The saturation field of the spin-½ XXZ two-leg ladder

Each cell n ∈ ℤ has spins aₙ and bₙ of length ½ (ħ = 1), and

H = H₀ − h Sᶻ_total, with H₀ = Σₙ [aˣₙaˣₙ₊₁ + aʸₙaʸₙ₊₁ + bˣₙbˣₙ₊₁ + bʸₙbʸₙ₊₁ + 3 (aᶻₙaᶻₙ₊₁ + bᶻₙbᶻₙ₊₁) − 2 (aˣₙbˣₙ + aʸₙbʸₙ) − 6 aᶻₙbᶻₙ].

Bracket h_sat, the least h at which the polarized state is a ground state.

Bounds and percentage ranges are rounded outwards (lower ends down, upper ends up). Excesses come from the printed numbers.

The polarized state has ⟨H₀⟩ = 2 × 3 × 1/4 − 6 × 1/4 = 0 per cell. A magnon (one spin lowered by a step) of momentum k costs an eigenvalue of h + T, where the Hermitian matrix T has

T_aa = cos k, T_bb = cos k, T_ab = −1.

With u = cos k, det(h + T) = (h + u − 1)(h + u + 1). This is h(h + 2) at k = 0 and h(h − 2) at k = π. Over all k, the largest root in h occurs at k = π. Below it a magnon lowers the energy, so h_sat ≥ h₁ = 2, where det(h + T) = (u + 1)(u + 3).

For each spin let ν = ½ − Sᶻ and β = S⁺. Then, summing the quadratic form over sites, H = const + β†(h + T)β + V, with

V = Σₙ [3 [ν(aₙ)ν(aₙ₊₁) + ν(bₙ)ν(bₙ₊₁)] − 6 ν(aₙ)ν(bₙ)].

At h = 2, with |A|² = A†A, β†(h + T)β = Σₙ [(1/2) |a⁺ₙ + a⁺ₙ₊₁|² + (1/2) |b⁺ₙ + b⁺ₙ₊₁|² + |a⁺ₙ − b⁺ₙ|²]. Magnons attract through ν(aₙ)ν(bₙ), so h₁ might not suffice.

N magnons that change H₀ by E prove h_sat ≥ −E/N. On Bloch sums of the magnon pairs a₁b₁, a₁a₂, a₁b₂ and b₁a₂ with momentum 0, H₀ changes by [[−6, 0, 1, 1], [0, 3, −1, −1], [1, −1, 0, 0], [1, −1, 0, 0]], with lowest level at most −6.3271, so h_sat ≥ 3.1635, above h₁. Each row below limits the span from the first magnon to the last, in sites ordered a₁, b₁, a₂, …, which cramps the larger N.

N | greatest span | states | momentum | mean span | h_sat ≥ | above h₁?
2 | 48 | 96 | 0 | 1.1 | 3.1752 | yes
3 | 24 | 552 | π | 13.1 | 2.7694 | yes
4 | 16 | 1120 | 0 | 10.0 | 3.1649 | yes
5 | 12 | 990 | π | 10.0 | 2.7877 | yes
6 | 12 | 1584 | 0 | 10.2 | 3.0934 | yes

The two magnons favour a₁b₁ (94%), a₁b₂ (2.9%) and b₁a₂ (2.9%), with the rest spread over other configurations.

From above, H is the sum of the translates of

K = aˣ₁aˣ₂ + aʸ₁aʸ₂ + bˣ₁bˣ₂ + bʸ₁bʸ₂ + 3 (aᶻ₁aᶻ₂ + bᶻ₁bᶻ₂) − (aˣ₁bˣ₁ + aʸ₁bʸ₁) − (aˣ₂bˣ₂ + aʸ₂bʸ₂) − 3 (aᶻ₁bᶻ₁ + aᶻ₂bᶻ₂) − h[(1/2) (aᶻ₁ + aᶻ₂ + bᶻ₁ + bᶻ₂)],

whose polarized state lies below all its states with 1, 2, 3 and 4 magnons beyond h ≈ 2.000, 3.317, 0.667 and 0.000, so h_sat ≤ 3.317. Longer runs of sites, and added terms that cancel between translates, give these upper bounds:

best cluster tried of each length | equal shares | best terms added | excess over 3.1752 | time
a₁…b₂ | 3.317 | 3.317 | 4.5% | 0.05 s
a₁…a₃ | 3.768 | 3.205 | 0.94% | 0.05 s
b₁…a₄ | 3.563 | 3.203 | 0.88% | 0.1 s
a₁…a₄ | 4.416 | 3.1815 | 0.20% | 0.2 s
b₁…a₅ | 4.112 | 3.1812 | 0.19% | 0.2 s
a₁…a₅ | 4.076 | 3.1768 | 0.050% | 2 s

So 3.1752 ≤ h_sat ≤ 3.1768, which exceeds h₁ by 58.7 to 58.9%. The lower bound comes from the row with N = 2 and greatest span 48, and the upper from the row a₁…a₅, by separate certificates that are not printed.

With coupling g on aᶻₙbᶻₙ, and 2, 3 and 4 magnons kept within spans of only 32, 16 and 10 sites, which can understate or hide their binding:

g | h₁ | reached at | from 2 to 4 magnons | best upper bound on b₁…a₅
−1.5 | 4.25 | k = π | not needed | 4.2501
−3 | 3.5 | k = π | not needed | 3.5001
−9 | 0.5 | k = π | 3.1139 (N = 2) | 3.1156